Grand potential of free fermions on the medial martini lattice with two types of bond at T = 1

The infinite medial martini lattice has sites A to F in each cell (r₁,r₂). With a bare letter meaning cell 0, the bonds of type 1 are the translates of A–B, A–C, A–E(1,−1), A–F(0,−1), B–E, C–F, D–E, D–F and E–F(−1,0); those of type 2 are the translates of B–C, B–D and C–D. Spinless fermions hop with the one-particle matrix h, whose elements are −1 on type 1 and −2 on type 2, with site energies 0 on A, E, F and 2 on B, C, D measured from the chemical potential. With Boltzmann's constant 1, bound W = 1/2 − T ln 2 − Ω, where Ω is the grand potential per site.

Bounds are rounded outwards (lower ones down, upper ones up), and the gaps between them come from the printed numbers.

Over h's eigenvalues ε, Ω = ⟨ε⟩/2 − T⟨ln 2cosh(ε/2T)⟩. So W is the mean of g(x) = ln cosh((1/2)√x) over the spectrum of x = h². As a sum of T ln(1 + x/ν²) over Matsubara frequencies ν, g has derivatives of alternating sign. The absolute entries of h map the site weights (1, 2, 2, 2, 1, 1) to (6, 14, 14, 14, 6, 6), at most 7 times as much, so x ≤ 49.

Summing the squares in a row of hᵏ gives the diagonal of h²ᵏ.
At A, E and F, h²: 4×1² = 4; h⁴: 2×4² + 8×1² = 40; h⁶: 2×13² + 2×7² + 6² + 4×4² + 2² + 12×1² = 552; h⁸: 72² + 40² + 4×16² + 2×11² + 2×9² + 2×6² + 8×5² + 2×2² + 16×1² = 8508.
At B, C and D, h²: 3×2² + 2×1² = 14; h⁴: 14² + 4² + 2×3² + 4×1² = 234; h⁶: 40² + 2×32² + 2×13² + 6² + 2×4² + 12×1² = 4066; h⁸: 234² + 2×73² + 72² + 4×16² + 2×6² + 8×4² + 2×2² + 16×1² = 71846.

For k = 0, 1, …, the moments mₖ = ⟨xᵏ⟩ begin 1, 9, 137, 2309, 40177, 709879, 12659613, 227171415. The means of (49 − x)xᵏ begin 40, 304, 4404, 72964, 1258794, 22124458.

A Gauss, Radau or Lobatto rule replaces the spectrum by a few weighted nodes with the same moments up to order K, fixing none, one or both ends of x's range as nodes. The others are the roots of a polynomial that is orthogonal under the weight which vanishes at those ends. The rule integrates a Hermite interpolant of g, whose remainder has one sign, so rules with a node at 0 give lower bounds and the others upper bounds.
K = 1: Lobatto gives (40/49) g(0) + (9/49) g(49), so W ≥ 0.515.
   Gauss gives g(9), so W ≤ 0.856.
K = 2: Radau gives (56/137) g(0) + (81/137) g(137/9), so W ≥ 0.755.
   Radau gives (200/207) g(38/5) + (7/207) g(49) ≈ 0.722 + 0.095, so W ≤ 0.817.
K = 3: Lobatto gives 0.38807 g(0) + 0.60802 g(1101/76) + 0.0039136 g(49) ≈ 0 + 0.749 + 0.011, so W ≥ 0.760.
   Gauss, from the roots of 14x² − 269x + 503, gives 0.5404 g(2.099) + 0.45957 g(17.115) ≈ 0.1309 + 0.6394, so W ≤ 0.771.
K = 4: Radau, from the roots of 503x² − 11315x + 43192, gives 0.2377 g(0) + 0.3477 g(4.873) + 0.4146 g(17.62) ≈ 0 + 0.1790 + 0.5890, so W ≥ 0.7680.
   Radau, from the roots of 5234x² − 98734x + 174115, gives 0.52964 g(1.9690) + 0.470035 g(16.8950) + 0.0003248 g(49) ≈ 0.12089 + 0.64785 + 0.00091, so W ≤ 0.7697.
K = 5: Lobatto, from the roots of 69646x² − 1533498x + 5499587, gives 0.2246 g(0) + 0.35218 g(4.5101) + 0.423192 g(17.5083) + 4.594×10⁻⁵ g(49) ≈ 0 + 0.16963 + 0.59844 + 0.00013, so W ≥ 0.76820.
   Gauss, from the roots of 5134x³ − 146060x² + 1028241x − 1098355, gives 0.438576 g(1.29586) + 0.188454 g(9.19080) + 0.3729702 g(17.96290) ≈ 0.067508 + 0.163913 + 0.537195, so W ≤ 0.76862.

Gaps are relative to the last row's midpoint, W ≈ 0.769, and K = 9 is skipped.
K | W ≥ | W ≤ | gap/W
6 | 0.768513 | 0.768589 | 0.0099%
7 | 0.768517 | 0.768532 | 0.0020%
8 | 0.7685272 | 0.7685307 | 0.00046%
10 | 0.76852860 | 0.76852872 | 1.6×10⁻⁵%
These rules and 20 exact moments took 0.2 s. The high-temperature series begins 9/8 − 137/192 + 2309/2880 − 683009/645120 ≈ 0.1545, with growing terms from the second on. At K = 8, knowing only x ≤ 98 gives W ≤ 0.7685313, and having no ceiling W ≤ 0.7685320, which multiply the gap by 1.2 and 1.4.

The derivatives of ½√x tanh(√x/2T) and of √x alternate too. At K = 10, the first gives the energy −0.6551341 ≤ ⟨H − μN⟩ ≤ −0.6551325 per site, hence for the entropy s = (⟨H − μN⟩ − Ω)/T, 0.3065416 ≤ s ≤ 0.3065435. The second gives −0.8165 ≤ Ω ≤ −0.8066 at T = 0.